Low levels of a potential that changes its power in two dimensions, bounded by tangent power laws

In the continuum in two dimensions, H = −∇² + V(r) (ħ = 1, mass ½), with V(r) = 0.5r²/√(1 + r²). A level (n,ℓ) has n radial nodes and angular momentum ℓ. Bound (0,0), (0,1), (1,0), (0,2), (0,3), (2,0), (0,4), (2,1) and (1,3), with errors relative to each level's kinetic energy.

Bounds are rounded outwards (lower ones down, upper ones up). Errors and gaps come from the printed numbers.

Here V′ = 0.5r(2 + r²)/(1 + r²)^(3/2) is positive, and V″ = −0.5(r² − 2)/(1 + r²)^(5/2). If V is a convex function of h(r), each tangent c + a h lies below V and bounds every level from below, by min–max. Concavity gives upper bounds. Any contact radius t is valid. The tables round the best t, and give the tangent's a and c, the level in the potential a h, and the bound that results. Errors are measured from the middle of the node count's intervals, in the last table.

For h = −1/r, rV″ + 2V′ = 0.5r(6 + 5r² + 2r⁴)/(1 + r²)^(5/2) is positive, so V is convex in h. Then a = 0.5t³(2 + t²)/(1 + t²)^(3/2) and c = 0.5t²(3 + 2t²)/(1 + t²)^(3/2). The Coulomb levels give E ≥ c − 0.25a²/N², with N = n + ℓ + 0.5. This is best where t³V′ = 0.5t⁴(2 + t²)/(1 + t²)^(3/2) equals 2N².
level | N | t | a | c | level of a h | lower | error
(0,0) | 0.5 | 0.98 | 0.50755 | 0.8609 | −0.2576 | 0.603 | 98%
(0,1) | 1.5 | 2 | 2.1466 | 1.9677 | −0.5120 | 1.455 | 41%
(1,0) | 1.5 | 2 | 2.1466 | 1.9677 | −0.5120 | 1.455 | 99%
(0,2) | 2.5 | 2.9 | 4.3977 | 2.8873 | −0.7736 | 2.113 | 26%
(0,3) | 3.5 | 3.6 | 6.6908 | 3.5929 | −0.9136 | 2.679 | 19%
(2,0) | 2.5 | 2.9 | 4.398 | 2.887 | −0.774 | 2.11 | 98%
(0,4) | 4.5 | 4.3 | 9.4667 | 4.2957 | −1.1064 | 3.18 | 16%
(2,1) | 3.5 | 3.6 | 6.691 | 3.593 | −0.914 | 2.67 | 77%
(1,3) | 4.5 | 4.3 | 9.4667 | 4.2957 | −1.1064 | 3.18 | 42%

For h = r², rV″ − V′ = −0.5r³(4 + r²)/(1 + r²)^(5/2) is negative, so V is concave in h. Then a = 0.25(2 + t²)/(1 + t²)^(3/2) and c = 0.25t⁴/(1 + t²)^(3/2). The oscillator gives E ≤ c + M√a, with M = 4n + 2ℓ + 2. This is best where t³V′ = 0.5t⁴(2 + t²)/(1 + t²)^(3/2) equals 0.5M².
level | M | t | a | c | level of a h | upper | error
(0,0) | 2 | 1.54 | 0.17653 | 0.2271 | 0.8403 | 1.068 | 25%
(0,1) | 4 | 2.5 | 0.10565 | 0.5003 | 1.3002 | 1.801 | 14%
(1,0) | 6 | 3.3 | 0.078600 | 0.7231 | 1.6821 | 2.406 | 22%
(0,2) | 6 | 3.3 | 0.078600 | 0.7231 | 1.6821 | 2.406 | 9.6%
(0,3) | 8 | 4 | 0.064201 | 0.9131 | 2.0270 | 2.941 | 7.2%
(2,0) | 10 | 4.6 | 0.05550 | 1.073 | 2.356 | 3.43 | 22%
(0,4) | 10 | 4.6 | 0.055504 | 1.0730 | 2.3559 | 3.429 | 5.6%
(2,1) | 12 | 5.2 | 0.048896 | 1.231 | 2.653 | 3.89 | 20%
(1,3) | 12 | 5.2 | 0.048896 | 1.231 | 2.653 | 3.89 | 14%

For h = √r, rV″ + V′/2 = 0.25r(6 + r² + r⁴)/(1 + r²)^(5/2) is positive, so V is convex in h. Then a = t^(3/2) (2 + t²)/(1 + t²)^(3/2) and c = −0.5t²(3 + t²)/(1 + t²)^(3/2). By scaling, E ≥ c + ε a^(4/5), where ε is a node-count bound for −∇² + √r.
level | ε | t | a | c | level of a h | lower | error
(0,0) | 1.5157 | 1.34 | 1.25958 | −0.9211 | 1.8230 | 0.901 | 19%
(0,1) | 2.0862 | 2.3 | 1.6119 | −1.3900 | 3.0565 | 1.666 | 7.3%
(1,0) | 2.3827 | 2.9 | 1.7810 | −1.6621 | 3.7809 | 2.118 | 14%
(0,2) | 2.4885 | 3.1 | 1.83359 | −1.7532 | 4.0418 | 2.288 | 4.8%
(0,3) | 2.8118 | 3.8 | 2.0073 | −2.0755 | 4.9099 | 2.834 | 3.6%
(2,0) | 2.928 | 4.1 | 2.078 | −2.215 | 5.256 | 3.04 | 14%
(0,4) | 3.0874 | 4.5 | 2.16826 | −2.4031 | 5.7343 | 3.331 | 2.9%
(2,1) | 3.1707 | 4.7 | 2.2123 | −2.498 | 5.985 | 3.48 | 12%
(1,3) | 3.242 | 4.9 | 2.25561 | −2.5925 | 6.2148 | 3.622 | 7.3%

A validated node count gives the true levels. They are shown with the gap between the best bounds above, the uncertified kinetic energy and mean radius, and the local power 1 + rV″/V′ there:
level | E between | envelope gap | ⟨T⟩ | ⟨r⟩ | power
(0,0) | 0.9728 and 0.9729 | 44% | 0.377 | 1.44 | 0.99
(0,1) | 1.7116 and 1.7117 | 22% | 0.624 | 2.37 | 0.93
(1,0) | 2.2314 and 2.2315 | 37% | 0.786 | 3.05 | 0.94
(0,2) | 2.3270 and 2.3271 | 14% | 0.822 | 3.17 | 0.94
(0,3) | 2.8696 and 2.8697 | 11% | 0.997 | 3.88 | 0.95
(2,0) | 3.192 and 3.193 | 35% | 1.10 | 4.32 | 0.96
(0,4) | 3.3642 and 3.3643 | 8.4% | 1.16 | 4.53 | 0.96
(2,1) | 3.634 and 3.635 | 33% | 1.25 | 4.90 | 0.97
(1,3) | 3.7148 and 3.7149 | 21% | 1.27 | 5.00 | 0.97

Of the eight steps between these levels in order of energy, the envelopes prove (0,0) < (0,1), (0,1) < (1,0), (0,2) < (0,3), (0,3) < (2,0) and (0,4) < (2,1).